Two-electron density-matrix bounds for quartet MgN at 3.6 Å, (5e, 7o)

The bond is stretched from 2.10 to 3.6 Å. H is the Coulomb Hamiltonian of 5 electrons in the 7 natural orbitals of a ⁴A₂ CASSCF/cc-pVDZ solution, with 7 inner orbitals (5 a₁, 1 b₁, 1 b₂) kept full. This finite model is defined by its integrals in double precision, and its lower bounds say nothing about the continuum.

Orbitals (C2v labels; outer means beyond the valence shells):
1 (a₁): Mg 3sσ
2 (a₁): N 2pσ
3 (b₁), 4 (b₂): N 2pπ
5 (a₁): Mg 3pσ
6 (b₁), 7 (b₂): outer N pπ

The determinant Φ with occupations |2111000⟩ and unpaired spins up lies at −253.9941 hartree. E is H's lowest quartet eigenvalue, in millihartree (mEh) from there, and −E will be called the correlation energy. How closely does each positivity condition bound E, and what does it forbid?

Energy bounds are rounded outwards (lower ones down, upper ones up). The gaps and percentages that follow come from the printed numbers, and are rounded down where marked ≥.

⟨H⟩ is linear in the one- and two-electron density matrices (the moments), so its minimum under conditions that every state obeys is a lower bound, here certified in interval arithmetic. The minimizing moments are called the optimum. With annihilators a, occupations n = a†a and their total N, ⟨B†B⟩ ≥ 0 for any linear combination B of monomials aa (D), a†a† (Q) or a†a (G). For aaa (T1) or a†aa (T2), the three-electron terms cancel in ⟨B†B + BB†⟩ ≥ 0. With S_z = S = 3/2, the sum rules are ⟨X(N↑ − 4)⟩ = ⟨X(N↓ − 1)⟩ = ⟨XS₊⟩ = 0 for X = 1 or a†a. They fix 6 ↑↑, 4 ↑↓ and 0 ↓↓ electron pairs, and 3, 18 and 15 hole pairs. The 503 distinct moments fill blocks of these sizes.
operators | A₁ | A₂ | B₁ | B₂
D, Q, ΔS_z = 0 | 17 | 8 | 12 | 12
D, Q, ΔS_z = ±1 | 5 | 4 | 6 | 6
G, ΔS_z = 0 | 34 | 16 | 24 | 24
G, ΔS_z = ±1 | 17 | 8 | 12 | 12
T1, ΔS_z = ±1/2 | 39 | 36 | 36 | 36
T1, ΔS_z = ±3/2 | 7 | 12 | 8 | 8
T2, ΔS_z = ±1/2 | 138 | 108 | 122 | 122
T2, ΔS_z = ±3/2 | 39 | 36 | 36 | 36

H couples Φ by V = 65 mEh to a function with occupations |0111200⟩ that lies Δ = 347 above it, so those two alone reach about Δ/2 − √(V² + Δ²/4) = −12. Full CI (64 ⁴A₂ functions) gives a state Ψ with the leading weights |2111000⟩ 0.960, |0111200⟩ 0.034, |2100011⟩ 0.0019, |1111100⟩ 0.0015, |0211100⟩ 0.0014, |1011200⟩ 0.00046 and occupations 1.927, 1.001, 0.998, 0.998, 0.073, 0.002, 0.002. Ψ proves E ≤ −17.4713 and is numerically exact, so a lower bound's gap to that is its own slack. Among cheaper upper bounds, CISD (33 functions) gives −17.271 and CISDT (57 functions) gives −17.307, with excitations counted by orbital occupations.

In the ladder, Pauli caps each spin orbital at one electron. An eigenvalue is the least value of a condition's mean square over B with coefficients of norm 1, and the last column has those below −10⁻⁵ of the next two conditions, at each optimum.
conditions | E ≥ | gap | gap over −E | seconds | eigenvalues
D | −1164 | 1146.5287 | 6562% | 0.09 | Q −1.5, G −3.3
D+Pauli | −982 | 964.5287 | 5521% | 0.08 | Q −1.0, G −2.5
DQ | −276 | 258.5287 | 1480% | 0.09 | G −0.51, T1 −0.30
DG | −17.6660 | 0.1947 | 1.1% | 0.2 | Q −0.00006, T1 −0.00063
DQG | −17.6616 | 0.1903 | 1.1% | 0.2 | T1 −0.00065, T2 −0.0013
DQG+T1 | −17.5121 | 0.0408 | 0.23% | 0.4 | T2 −0.00029
DQG+T2 | −17.4720 | 0.0007 | 0.0040% | 2.5 | –
DQG+T1+T2 | −17.4720 | 0.0007 | 0.0040% | 2.8 | –

D alone lets orbital 1 [Mg 3sσ] hold 2.38 electrons, and Pauli closes 16% of the D gap.

The D+Pauli optimum violates Q, for example on orbitals 1 [Mg 3sσ] and 5 [Mg 3pσ]. For B = a†₁↑a†₅↑, B†B = (1−n₁↑)(1−n₅↑) = 1 − n₁↑ − n₅↑ + n₁↑n₅↑ has the rounded mean 0.000 in Ψ, but −0.972 in that optimum. In all, Q closes 73% of the D+Pauli gap. Imposing this inequality alone gives E ≥ −571, or 58% of the gain from Q. All of Q on these 2 orbitals gives E ≥ −486, or 70% of that gain.

The DQ optimum violates G, for example on orbitals 1 [Mg 3sσ] and 2 [N 2pσ]. For B = a†₂↑a₁↓, B†B = n₁↓(1−n₂↑) = n₁↓ − n₁↓n₂↑ has the rounded mean 0.000 in Ψ, but −0.144 in that optimum. In all, G closes 99.9% of the DQ gap. Imposing this inequality alone gives E ≥ −274, or 0.8% of the gain from G. All of G on these 2 orbitals gives E ≥ −274, or 0.8% of that gain.

The DG optimum violates Q, for example on orbitals 2 [N 2pσ] and 5 [Mg 3pσ]. For B = a†₂↑a†₅↑, B†B = (1−n₂↑)(1−n₅↑) = 1 − n₂↑ − n₅↑ + n₂↑n₅↑ has the rounded mean 0.00000 in Ψ, but −0.00004 in that optimum. In all, Q closes 2.3% of the DG gap. Imposing this inequality alone gives E ≥ −17.6641, or 43% of the gain from Q. All of Q on these 2 orbitals gives E ≥ −17.6641, or 43% of that gain.

The DQG optimum violates T1, for example on orbitals 1 [Mg 3sσ], 5 [Mg 3pσ] and 6 [outer N pπ]. Take B₁ = a₆↑a₅↓a₅↑ and B₂ = a₆↑a₅↑a₁↓ (braces are anticommutators).
rounded mean of | Ψ | DQG
{B₁†, B₁} = n₅↑n₅↓n₆↑ + (1−n₅↑)(1−n₅↓)(1−n₆↑) = 1 − n₅↑ − n₅↓ − n₆↑ + n₅↑n₅↓ + n₅↑n₆↑ + n₅↓n₆↑ | 0.9603 | 0.9597
{B₂†, B₂} = n₁↓n₅↑n₆↑ + (1−n₁↓)(1−n₅↑)(1−n₆↑) | 0.0005 | 0.0001
{B₁†, B₂} = −[n₅↑n₆↑ − (1−n₅↑)(1−n₆↑)]a†₅↓a₁↓ = (1 − n₅↑ − n₆↑)a†₅↓a₁↓ | −0.0187 | −0.0211
In the last column the cross term's size exceeds the Cauchy–Schwarz limit √(0.9597×0.0001) = 0.0098. For B = B₁ + 29B₂, ⟨B†B + BB†⟩ = 0.9597 + 841×0.0001 − 58×0.0211 = −0.1800, against 0.2962 in Ψ. In all, T1 closes 79% of the DQG gap. Imposing this 2×2 block alone gives E ≥ −17.6571, or 3.0% of the gain from T1. All of T1 on these 3 orbitals gives E ≥ −17.6547, or 4.6% of that gain.

T2 closes 99.6% of the DQG gap. Its eigenvalue −0.0013 at that optimum belongs to B = 0.47 n₆↑a₃↑ + 0.45 n₁↓a₃↑ + 0.40 n₇↑a₃↑ + 0.34 n₅↑a₃↑ − 0.34 n₂↓a₃↑ + …

T2 closes 98% of the DQG+T1 gap. Its eigenvalue −0.00029 at that optimum belongs to B = 0.47 n₆↑a₃↑ + 0.40 n₁↓a₃↑ + 0.40 n₇↑a₃↑ + 0.38 n₅↑a₃↑ − 0.29 n₄↑a₃↑ + …

The optima's moments, here and above, are uncertified. In this selection, n with no arrow counts both spins, and S is an orbital's spin.
rounded mean of | Ψ | DQG+T1+T2 | DQG+T1 | DQG | DQ
n₁ | 1.927 | 1.927 | 1.926 | 1.926 | 1.009
n₂ | 1.001 | 1.001 | 1.001 | 1.001 | 0.996
n₃, n₄ | 0.998 | 0.998 | 0.998 | 0.998 | 0.995
n₅ | 0.073 | 0.073 | 0.073 | 0.073 | 0.951
n₆, n₇ | 0.002 | 0.002 | 0.002 | 0.002 | 0.027
a†₅↑a†₅↓a₁↓a₁↑ | −0.182 | −0.182 | −0.181 | −0.181 | 0.001
S₃·S₄ | 0.249 | 0.249 | 0.249 | 0.249 | 0.214
S₂·S₃ | 0.249 | 0.249 | 0.249 | 0.249 | 0.182

So −17.4720 ≤ E ≤ −17.4713. CISD provably holds at least 17.271/17.6616 ≥ 97.7% of the correlation energy by DQG, and 17.271/17.4720 ≥ 98.8% by DQG+T1+T2.